Ising model on the simple cubic lattice, with J₁, J₃, J₄, J₅ and h

The infinite simple cubic lattice consists of the integer points (x, y, z), with metric R² = x² + y² + z². Each site has a spin σ = ±1, and H = Σ J σᵢσⱼ − Σ h σᵢ, counting each pair once, with couplings labelled by symmetry class.

class | R² | example | pairs per site
1 | 1 | (0,0,0) to (1,0,0) | 3
3 | 3 | (0,0,0) to (1,1,1) | 4
4 | 4 | (0,0,0) to (2,0,0) | 3
5 | 5 | (0,0,0) to (2,1,0) | 12

Bound the ground-state energy per site, E₀, for (J₁, J₃, J₄, J₅, h) = (4, 1, 2, 1, 54), (12, −4, −1, −2, 23), (−4, 1, 2, 2, 42), (8, −2, 5, 1, 2) and (8, 2, 1, −4, 10).

With spatial averages M = ⟨σ⟩ and C = ⟨σᵢσⱼ⟩, the energy per site is E = 3J₁C₁ + 4J₃C₃ + 3J₄C₄ + 12J₅C₅ − hM. An inequality that holds in every state of a small cluster can be averaged over all the cluster's symmetry images. That makes it a linear constraint on these moments in any configuration, periodic or not. Below, a, b, c, … are the values on a cluster's sites, in order, and brackets give the classes of their pairs. Each step adds a constraint that the last optimum violates, and minimizes E again. The steps were picked from a wider search, with the final certificate known.

For (4, 1, 2, 1, 54), E = −54M + 12C₁ + 4C₃ + 6C₄ + 12C₅. Term by term, E ≥ −88 at the moments (M, C₁, C₃, C₄, C₅) = (1, −1, −1, −1, −1).
On the pair a (0,0,0), b (2,1,0) [in class 5], L₁ = ⟨(1−a)(1−b)⟩ = 1 − 2M + C₅ ≥ 0. It was −2 at the last optimum; now linear programming gives E ≥ −64 at (1, −1, −1, −1, 1).
On (0,0,0), (1,0,0) [in class 1], L₂ = ⟨(1−a)(1−b)⟩ = 1 − 2M + C₁ ≥ 0. It was −2; now E ≥ −40 at (1, 1, −1, −1, 1).
On (0,0,0), (2,0,0) [in class 4], L₃ = ⟨(1−a)(1−b)⟩ = 1 − 2M + C₄ ≥ 0. It was −2; now E ≥ −34 at (0, −1, −1, −1, −1).
On the triangle a (0,0,0), b (2,0,0), c (1,1,1) [ac, bc in class 3; ab in 4], ⟨(a+b+c)²⟩ = 3 + 4C₃ + 2C₄ ≥ 1, as the sum is odd, so L₄ = 1 + 2C₃ + C₄ ≥ 0. It was −2; now E ≥ −30 at (0, −1, 0, −1, −1).
On (0,0,0), (2,0,0), (1,2,0) [ab in 4; ac, bc in 5], (a+b+c)² ≥ 1 gives L₅ = 1 + C₄ + 2C₅ ≥ 0. It was −2; now E ≥ −88/3 at (1/3, −1/3, −1/3, −1/3, −1/3).
On a (−1,0,0), b (0,0,0), c (1,0,0), d (0,2,0) [ab, bc in 1; ac, bd in 4; ad, cd in 5], ⟨(a+b+c+d−1)²⟩ = 5 − 8M + 4C₁ + 4C₄ + 4C₅ ≥ 1, so L₆ = 1 − 2M + C₁ + C₄ + C₅ ≥ 0. It was −2/3; now E ≥ −29 at (1/2, 0, −1/2, 0, 0).
On (0,0,0), (1,1,1) [in class 3], L₇ = ⟨(1−a)(1−b)⟩ = 1 − 2M + C₃ ≥ 0. It was −1/2; now E ≥ −27 at (1/2, 0, 0, 0, 0).
The certificate is E + 27 = (17/2)L₁ + (17/2)L₂ + (5/2)L₃ + (7/2)L₆ + 4L₇, in which no term is negative. From above, a search of periodic cells suggests σ = −1 only where x + y − z ≡ 0 mod 4 (4-site cell). Per cell 6 of 12, 8 of 16, 6 of 12 and 24 of 48 pairs are antiparallel, which matches the optimum, so E₀ = −27.
Relative to the ordering energy (a uniformly random configuration’s energy minus this one’s), 27, the gap went 226%, 137%, 48%, 26%, 11%, 8.6%, 7.4%, 0, and dropping one constraint reopens it to 63% (L₁), 63% (L₂), 19% (L₃), 8.6% (L₆) or 7.4% (L₇). For general couplings the multipliers are (24J₅ + h − 6J₁ − 8J₃ − 6J₄)/4 on L₁, (6J₁ − 8J₃ − 6J₄ − 24J₅ + h)/4 on L₂, (6J₄ + h − 6J₁ − 8J₃ − 24J₅)/4 on L₃, (6J₁ + 8J₃ + 6J₄ + 24J₅ − h)/4 on L₆ and 4J₃ on L₇. Varying J₃ alone, the proof holds for 0 ≤ J₃ ≤ 9/4. Above 9/4 the structure is beaten by σ = −1 only where x + y + z ≡ 0 mod 2 (2-site cell, rock-salt order), with moments (0, −1, −1, 1, −1).

For (12, −4, −1, −2, 23), E = −23M + 36C₁ − 16C₃ − 3C₄ − 24C₅. With L₁ to L₇, E ≥ −79 at (0, −1, 1, 1, 1).
On (0,0,0), (2,0,0), (0,1,0) [ac in 1; ab in 4; bc in 5], (a−b+c)² ≥ 1 gives L₈ = 1 + C₁ − C₄ − C₅ ≥ 0. It was −2; now E ≥ −73 at (0, −1, 1, −1, 1).
On the sites of L₄, (a+b−c)² ≥ 1 gives L₉ = 1 − 2C₃ + C₄ ≥ 0. It was −2; now E ≥ −57 at (0, −1, 0, −1, 1).
On (0,0,0), (1,0,0), (2,0,0) [ab, bc in 1; ac in 4], (a+b+c)² ≥ 1 gives L₁₀ = 1 + 2C₁ + C₄ ≥ 0. It was −2; now E ≥ −48 at (1/3, −1/3, 1/3, −1/3, 1).
On the sites of L₅, (a+b−c)² ≥ 1 gives L₁₁ = 1 + C₄ − 2C₅ ≥ 0. It was −4/3; now E ≥ −175/4 at (1/4, −1/2, 1/2, 0, 1/2).
On a (0,0,0), b (1,0,0), c (0,1,0), d (0,0,1), e (1,1,1) [ab, ac, ad in 1; bc, bd, be, cd, ce, de in a further class 2, with R² = 2; ae in 3], ⟨(2a+b+c+d−e−1)²⟩ = 9 − 8M + 12C₁ − 4C₃ ≥ 1, so L₁₂ = 2 − 2M + 3C₁ − C₃ ≥ 0. It was −1/2; now E ≥ −41 at (2/5, −1/5, 3/5, 1/5, 3/5).
On a (1,0,−1), b (0,−1,0), c (−1,0,0), d (0,0,0), e (0,1,0), f (1,0,1) [bd, cd, de in 1; ad, bc, ce, df in 2; ab, ae, bf, ef in 3; af, be in 4; ac, cf in 5], ⟨(b+c+d+e−a−f−1)²⟩ = 7 − 4M + 6C₁ − 8C₃ + 4C₄ − 4C₅ ≥ 1, so L₁₃ = 3 − 2M + 3C₁ − 4C₃ + 2C₄ − 2C₅ ≥ 0. It was −8/5; now E ≥ −143/4 at (1/4, −1/2, 0, 0, 1/2).
On a (0,0,−1), b (0,−1,0), c (0,0,0), d (1,0,0), e (2,0,0), f (1,1,0), g (1,0,1) [ac, bc, cd, de, df, dg in 1; ab, ad, bd, cf, cg, ef, eg, fg in 2; af, bg in 3; ce in 4; ae, ag, be, bf in 5], ⟨(d+e+f+g−a−b−c)²⟩ = 7 + 8C₁ − 4C₃ − 2C₄ − 8C₅ ≥ 1, so L₁₄ = 3 + 4C₁ − 2C₃ − C₄ − 4C₅ ≥ 0. It was −1; now E ≥ −61/2 at (1/2, 0, 1, 1, 0).
The certificate is E + 61/2 = (81/8)L₂ + (3/16)L₉ + (1/4)L₁₂ + (9/8)L₁₃ + (87/16)L₁₄. Take σ = −1 only at (0,0,0), with periods (1,1,1), (1,−1,1), (−1,1,1) (4-site cell). Per cell 6 of 12, 0 of 16, 0 of 12 and 24 of 48 pairs are antiparallel, which matches the optimum, so E₀ = −61/2.
Relative to the ordering energy, 61/2, the gap went 159%, 139%, 87%, 57%, 43%, 34%, 17%, 0, and dropping one constraint reopens it to 15% (L₂), 1.6% (L₁₂), 4.9% (L₁₃) or 17% (L₁₄). Dropping just L₉ costs nothing. The simpler choice of σ = +1 everywhere has moments (1, 1, 1, 1, 1), so the certificate's nonzero term is L₁₂ = 2, and it lies (1/4)·2 = 1/2 above the lower bound.

For (−4, 1, 2, 2, 42), E = −42M − 12C₁ + 4C₃ + 6C₄ + 24C₅. With L₁ to L₁₄, E ≥ −112/3 at (1/3, 1, −1/3, −1/3, −1/3).
On the sites of L₁₀, (a−b+c)² ≥ 1 gives L₁₅ = 1 − 2C₁ + C₄ ≥ 0. It was −4/3; now E ≥ −34 at (0, 1, −1, 1, −1).
On the sites of L₈, (b+c−a)² ≥ 1 gives L₁₆ = 1 − C₁ − C₄ + C₅ ≥ 0. It was −2; now E ≥ −61/2 at (1/4, 1/2, −1/2, 0, −1/2).
On a (−1,−1,0), b (0,0,0), c (1,0,0), d (0,1,0) [bc, bd in 1; ab, cd in 2; ac, ad in 5], ⟨(a−b+c+d−1)²⟩ = 5 − 4M − 4C₁ + 4C₅ ≥ 1, so L₁₇ = 1 − M − C₁ + C₅ ≥ 0. It was −1/4; now E ≥ −88/3 at (1/3, 1/3, −1/3, −1/3, −1/3).
On a (0,0,−1), b (0,−1,0), c (1,0,0), d (2,0,0), e (0,1,0), f (0,0,1) [cd in 1; ab, ac, ae, bc, bf, ce, cf, ef in 2; af, be in 4; ad, bd, de, df in 5], ⟨(a+b−c+2d+e+f−2)²⟩ = 13 − 20M − 4C₁ + 4C₄ + 16C₅ ≥ 1, so L₁₈ = 3 − 5M − C₁ + C₄ + 4C₅ ≥ 0. It was −2/3; now E ≥ −27 at (1/2, 1/2, 0, 0, 0).
On a (0,0,−1), b (0,−1,0), c (1,−1,0), d (0,0,0), e (1,0,0), f (2,0,0), g (0,1,0), k (1,1,0), l (0,0,1) [ad, bc, bd, ce, de, dg, dl, ef, ek, gk in 1; ab, ae, ag, be, bl, cd, cf, dk, eg, el, fk, gl in 2; ac, ak, cl, kl in 3; al, bg, ck, df in 4; af, bf, bk, cg, fg, fl in 5], ⟨(a+b+c−d−e+f+g+k+l−2)²⟩ = 13 − 20M − 8C₁ + 8C₃ + 4C₄ + 12C₅ ≥ 1, so L₁₉ = 3 − 5M − 2C₁ + 2C₃ + C₄ + 3C₅ ≥ 0. It was −1/2; now E ≥ −26 at (1/2, 1/2, 1/4, 0, 0).
The certificate is E + 26 = 13L₁ + 3L₁₅ + L₁₇ + L₁₈ + 2L₁₉. Take σ = −1 only at (0,0,0), (3,0,0), (0,3,0), (1,1,1), (2,1,1), (1,2,1), (1,1,2), (0,0,3), with periods (2,2,2), (2,−2,2), (−2,2,2) (32-site cell). Per cell 24 of 96, 48 of 128, 48 of 96 and 192 of 384 pairs are antiparallel, which matches the optimum, so E₀ = −26.
Relative to the ordering energy, 26, the gap went 44%, 31%, 17%, 13%, 3.8%, 0, and dropping one constraint reopens it to 5.5% (L₁), 0.70% (L₁₇), 2.6% (L₁₈) or 3.8% (L₁₉). Dropping just L₁₅ costs nothing. As C₄ = −(1/2)L₁ + (1/2)L₁₅ − (3/2)L₁₇ + (1/2)L₁₈, any configuration within ε of E₀ has −(3/2)ε ≤ C₄ ≤ (1/2)ε.

For (8, −2, 5, 1, 2), E = −2M + 24C₁ − 8C₃ + 15C₄ + 12C₅. With L₁ to L₁₉, E ≥ −27 at (−1, −1, 1, 1, −1).
On the tetrahedron a (1,1,0), b (0,0,1), c (0,0,0), d (1,0,0) [bc, cd, da in 1; ab in 3], one of a = b, b ≠ c, c ≠ d, d ≠ a must fail. Their failure rates obey (1 − C₃)/2 + 3(1 + C₁)/2 ≥ 1, or L₂₀ = 2 + 3C₁ − C₃ ≥ 0. It was −2; now E ≥ −22 at (0, −1/2, 1/2, 0, −1/2).
On a (1,0,−1), b (0,0,0), c (2,0,0), d (0,1,0), e (1,1,0), f (2,1,0), g (1,0,1), add these lines, whose means follow the arrows:
  3(bd + cf + de + ef) → 12C₁
  −(ad + af + dg + fg) → −4C₃
  3(bc + df) + ag → 7C₄
  3(bf + cd) → 6C₅
  3(be + ce) − (ab + ac + ae + bg + cg + eg) → 0, in class 2
Over 2⁷ states the least sum is −7, so L₂₁ = 7 + 12C₁ − 4C₃ + 7C₄ + 6C₅ ≥ 0. It was −4; now E ≥ −15 at (0, 0, 0, −1, 0).
The certificate is E + 15 = L₆ + (1/6)L₉ + (1/4)L₁₁ + (23/12)L₂₁ + (1/6)(1 + C₄). Take σ = −1 only where x + y − z ≡ 0, 1 mod 4 (4-site cell). Per cell 6 of 12, 8 of 16, 12 of 12 and 24 of 48 pairs are antiparallel, which matches the optimum, so E₀ = −15.
Relative to the ordering energy, 15, the gap went 80%, 47%, 0, and dropping one constraint reopens it to 47% (L₂₁). Dropping just L₆, L₉ or L₁₁ costs nothing. As M = −(1/2)L₆ − (1/12)L₉ − (1/8)L₁₁ + (1/24)L₂₁ + (5/12)(1 + C₄), any configuration within ε of E₀ has −(1/2)ε ≤ M ≤ (5/2)ε.

For (8, 2, 1, −4, 10), E = −10M + 24C₁ + 8C₃ + 3C₄ − 48C₅. With L₁ to L₂₁, E ≥ −85/2 at (1/4, −1/2, −1/2, 0, 1/2).
On a (1,0,−1), b (0,1,−1), c (0,−1,0), d (0,0,0), e (1,0,0), f (2,0,0), g (0,1,0), k (2,1,0), l (1,2,0), m (1,0,1), o (0,1,1), add:
  f − l − 2(a + b + d + e + m + o) − 3c − 5g → −20M
  3cd + ae + de + dg + em → 7C₁
  3(ac + cm) + 2(ak + bl + km + lo) + ag + gm → 16C₃
  4(bo + cg) + 3am − el → 10C₄
  −dl − 2(bk + dk + ko) − 3(al + fg + fl + lm) − 4(bc + co) − 5cf → −32C₅
  2gl + ad + ce + dm + eg − 2(ab + kl + mo) → 0, in class 2
  2(bf + fo) − 2(ao + bm) → 0, in a further class 6, with R² = 6
Over 2¹¹ states the least sum is −23, so L₂₂ = 23 − 20M + 7C₁ + 16C₃ + 10C₄ − 32C₅ ≥ 0. It was −19/2; now E ≥ −151/4 at (−9/40, −1/2, −1/2, 0, 1/2).
On a (0,0,−1), b (−1,−1,0), c (0,−1,0), d (1,−1,0), e (−1,0,0), f (0,0,0), g (1,0,0), k (2,0,0), l (−1,1,0), m (0,1,0), o (1,1,0), p (0,0,1), add:
  6k + 2g − (c + m) − 2(b + l) − 3(d + o) − 4f − 6(a + p) → −20M
  4(af + fp) + 2(be + ef + el + gk) + cd + cf + fm + mo − 2fg → 18C₁
  3(ad + ao + dp + op) + 2(ab + al + bp + lp) → 20C₃
  6ap + 2(bl + do) − 2eg − 4fk → 4C₄
  −2(bg + bm + cl + de + eo + gl) − 3(ck + km) − 6(ak + kp) → −30C₅
  2(bf + fl) + ac + am + cp + df + fo + mp − 2(ag + gp) − 3(dk + ko) → 0, in class 2
Over 2¹² states the least sum is −24, so L₂₃ = 12 − 10M + 9C₁ + 10C₃ + 2C₄ − 15C₅ ≥ 0. It was −11/4; now E ≥ −35 at (−1/2, −1/2, −1/2, 0, 1/2).
On a (0,0,−2), b (0,0,−1), c (0,−2,0), d (0,−1,0), e (−2,0,0), f (−1,0,0), g (0,0,0), k (1,0,0), l (2,0,0), m (0,1,0), o (0,2,0), p (0,0,1), r (0,0,2), add:
  ab + bg + cd + dg + ef + fg + gk + gm + gp + kl + mo + pr → 12C₁
  2(bp + dm + fk) − (ag + cg + eg + gl + go + gr) → 0, in class 4
  −(ad + af + ak + am + bc + be + bl + bo + cf + ck + cp + de + dl + dr + em + ep + fo + fr + ko + kr + lm + lp + mr + op) → −24C₅
Over 2¹³ states the least sum is −12, so L₂₄ = 1 + C₁ − 2C₅ ≥ 0. It was −1/2; now E ≥ −85/3 at (1/3, −1/3, 0, −1/3, 1/3).
The certificate is E + 85/3 = (25/33)L₂ + (19/33)L₁₁ + (4/33)L₂₂ + (20/33)L₂₃ + (559/33)L₂₄. Take σ = −1 only where x + y − z ≡ 0 mod 3 (3-site cell). Per cell 6 of 9, 6 of 12, 6 of 9 and 12 of 36 pairs are antiparallel, which matches the optimum, so E₀ = −85/3.
Relative to the ordering energy, 85/3, the gap went 50%, 33%, 24%, 0, and dropping one constraint reopens it to 0.16% (L₂), 1.1% (L₂₂), 7.0% (L₂₃) or 24% (L₂₄). Dropping just L₁₁ costs nothing. The simpler choice of σ = +1 everywhere has moments (1, 1, 1, 1, 1), so the certificate's nonzero terms are L₂₂ = 4 and L₂₃ = 8, and it lies (4/33)·4 + (20/33)·8 = 16/3 above the lower bound.

The searches whose results were kept took 3 s.